Order of two Bloch levels at X in a rectangular lattice with plane group pg

A particle in the infinite continuum has H = −∇² + V, with

V = −0.3 C₁ + 0.4 C₂ + 0.4 C₃
C₁ = sin x sin y
C₂ = sin x cos y
C₃ = sin 2x sin y

The coordinates are the phases bᵢ·r of the cell's reciprocal basis, so ∇² = ∂x² + 2∂y², with energies in units of ħ²b₁²/2m. Reciprocal vectors G = (h, j) have integer entries, and |G|² = h² + 2j².

At Bloch vector k = (1/2, 0), sector A is even under (x, y) → (−x, y + π). Sector B is odd under (−x, y + π). Bound their lowest levels, E_A and E_B, and Δ = E_B − E_A.

Bounds are rounded outwards (lower ones down, upper ones up). Percentages and bounds on Δ come from the printed numbers.

Term by term V ≥ −(0.3×1 + 0.4×1 + 0.4×1) = −1.1, and subdividing the cell proves V ≥ v = −0.703.

Sector A has symmetrized waves of kinetic energy 0.25, 2.25, 2.25, …, of which twelve are needed.

function | kinetic energy t | mean square
f₁ = cos(x/2) | 0.25 | 1/2
f₂ = cos(3x/2) | 2.25 | 1/2
f₃ = sin(x/2) sin y | 2.25 | 1/4
f₄ = sin(x/2) cos y | 2.25 | 1/4
f₅ = sin(3x/2) sin y | 4.25 | 1/4
f₆ = sin(3x/2) cos y | 4.25 | 1/4
f₇ = sin(5x/2) sin y | 8.25 | 1/4
f₈ = cos(x/2) cos 2y | 8.25 | 1/4
f₉ = cos(x/2) sin 2y | 8.25 | 1/4
f₁₀ = cos(3x/2) cos 2y | 10.25 | 1/4
f₁₁ = cos(3x/2) sin 2y | 10.25 | 1/4
f₁₂ = cos(5x/2) sin 2y | 14.25 | 1/4

C₁f₁ = (1/2) f₃ + (1/2) f₅
C₂f₁ = (1/2) f₄ + (1/2) f₆
C₃f₁ = (1/2) f₅ + (1/2) f₇
Vf₁ = −0.15 f₃ + 0.2 f₄ + 0.05 f₅ + 0.2 f₆ + 0.2 f₇
C₁f₄ = (1/4) f₉ − (1/4) f₁₁
C₂f₄ = (1/4) f₁ − (1/4) f₂ + (1/4) f₈ − (1/4) f₁₀
C₃f₄ = (1/4) f₁₁ − (1/4) f₁₂
Vf₄ = 0.1 f₁ − 0.1 f₂ + 0.1 f₈ − 0.075 f₉ − 0.1 f₁₀ + 0.175 f₁₁ − 0.1 f₁₂

So f₁ has energy θ = 0.25, and squared couplings (after normalization) w₃ = 0.15²/2 = 0.01125, w₄ = 0.2²/2 = 0.02, w₅ = 0.05²/2 = 0.00125, w₆ = 0.2²/2 = 0.02 and w₇ = 0.2²/2 = 0.02. Orthogonal to f₁ and f₄, H ≥ t + v ≥ 2.25 − 0.703 = 1.547. So E = 0.2224 is a lower bound if the Schur complement of H − E on f₁ and f₄ is nonnegative. Each other function lowers that by at most the product of its couplings over t + v − E, which leaves 1/2 × [[a, b], [b, c]], with
a = 0.0276 − 0.01125/1.3246 − 0.02125/3.3246 − 0.02/7.3246 ≥ 0.00998
c = 1.0138 − 0.01/1.3246 − 0.0078125/7.3246 − 0.0203125/9.3246 − 0.005/13.3246 ≥ 1.00263
b = 0.1
As a > 0 and ac ≥ b², E_A ≥ 0.2224. From above, f₁ + u f₄ has energy (0.25 + 0.2 u + 1.125 u²)/(1 + 0.5 u²), and u = −0.1 gives E_A ≤ 0.2401.

Sector B starts at t = 0.25, 2.25, 2.25, …, of which 13 are needed.

function | t | mean square
g₁ = sin(x/2) | 0.25 | 1/2
g₂ = cos(x/2) cos y | 2.25 | 1/4
g₃ = cos(x/2) sin y | 2.25 | 1/4
g₄ = cos(3x/2) cos y | 4.25 | 1/4
g₅ = cos(3x/2) sin y | 4.25 | 1/4
g₆ = sin(5x/2) | 6.25 | 1/2
g₇ = cos(5x/2) sin y | 8.25 | 1/4
g₈ = sin(x/2) sin 2y | 8.25 | 1/4
g₉ = sin(x/2) cos 2y | 8.25 | 1/4
g₁₀ = sin(7x/2) | 12.25 | 1/2
g₁₁ = sin(5x/2) sin 2y | 14.25 | 1/4
g₁₂ = sin(5x/2) cos 2y | 14.25 | 1/4
g₁₃ = sin(7x/2) cos 2y | 20.25 | 1/4

C₁g₁ = (1/2) g₃ − (1/2) g₅
C₂g₁ = (1/2) g₂ − (1/2) g₄
C₃g₁ = (1/2) g₅ − (1/2) g₇
Vg₁ = 0.2 g₂ − 0.15 g₃ − 0.2 g₄ + 0.35 g₅ − 0.2 g₇
C₁g₅ = −(1/4) g₁ + (1/4) g₆ + (1/4) g₉ − (1/4) g₁₂
C₂g₅ = −(1/4) g₈ + (1/4) g₁₁
C₃g₅ = (1/4) g₁ − (1/4) g₉ + (1/4) g₁₀ − (1/4) g₁₃
Vg₅ = 0.175 g₁ − 0.075 g₆ − 0.1 g₈ − 0.175 g₉ + 0.1 g₁₀ + 0.1 g₁₁ + 0.075 g₁₂ − 0.1 g₁₃

Here θ = 0.25, and w₂ = 0.2²/2 = 0.02, w₃ = 0.15²/2 = 0.01125, w₄ = 0.2²/2 = 0.02, w₅ = 0.35²/2 = 0.06125 and w₇ = 0.2²/2 = 0.02. Keeping g₁ and g₅, with E = 0.2028 below 2.25 − 0.703:
a = 0.0472 − 0.03125/1.3442 − 0.02/3.3442 − 0.02/7.3442 ≥ 0.01524
c = 2.0236 − 0.005625/5.3442 − 0.0203125/7.3442 − 0.01/11.3442 − 0.0078125/13.3442 − 0.005/19.3442 ≥ 2.01805
b = 0.175
As a > 0 and ac ≥ b², E_B ≥ 0.2028. From above, g₁ + u g₅ has energy (0.25 + 0.35 u + 2.125 u²)/(1 + 0.5 u²), and u = −0.087 gives E_B ≤ 0.2348.

So far −0.0373 ≤ Δ ≤ 0.0124, which leaves the order open. Now let P project on a sector's n functions of least kinetic energy, listed above or not. Ritz's upper bound ignores the rest. Schur's lower bound keeps the couplings to them, but lowers V to −0.703 among them. Aronszajn's lowers W = V + 0.703 ≥ 0 to WP(PWP)⁻¹PW, and also bounds the second level, which Temple's inequality needs.

sector | n | Ritz (upper) | Schur | Aronszajn | Temple | (upper − best lower)/splitting | time
A | 1 | 0.250 | 0.217 | 0.218 | 0.194 | 220% | 3 ms
A | 4 | 0.2343 | 0.2250 | 0.2252 | 0.2100 | 63% | 3 ms
A | 11 | 0.226460 | 0.226405 | 0.226406 | 0.226140 | 0.37% | 3 ms
A | 25 | 0.22640917 | 0.22640903 | 0.22640904 | 0.22640717 | 0.00089% | 4 ms
B | 1 | 0.250 | 0.199 | 0.203 | 0.147 | 323% | 3 ms
B | 4 | 0.235 | 0.207 | 0.208 | 0.180 | 186% | 3 ms
B | 11 | 0.211912 | 0.211866 | 0.211866 | 0.211604 | 0.32% | 3 ms
B | 25 | 0.21186867 | 0.21186852 | 0.21186852 | 0.21186664 | 0.0010% | 4 ms

Hence −0.01454065 ≤ Δ ≤ −0.01454037, and B is lower. Among all the levels at this k (uncertified), E_A is band 2 and E_B is band 1.

First-order perturbation theory gives Δ = 0, missing the splitting. Second order gives 0.25 − 0.03125/2 − 0.02125/4 − 0.02/8 ≈ 0.226563 for A, which is provably too high, by about 1.1% of |Δ|. For B it gives 0.25 − 0.03125/2 − 0.08125/4 − 0.02/8 ≈ 0.211563, which is provably too low, by about 2.1% of |Δ|.

Against E_B ≈ 0.21186853 (from a more precise calculation), at n = 11 the Ritz value, 0.21191200, is 0.00004347 too high and the Schur bound, 0.21186605, is 0.00000248 too low. The omitted part of the state has mean kinetic energy 13 and mean potential −0.01 (uncertified), where the bound assumes −0.703. Giving every omitted function the least of their kinetic energies, 10.25, makes the Schur bound 0.21184958, which multiplies its error by 7.6. Using the floor −1.1 instead makes the Schur bound 0.21186449, which multiplies its error by 1.6.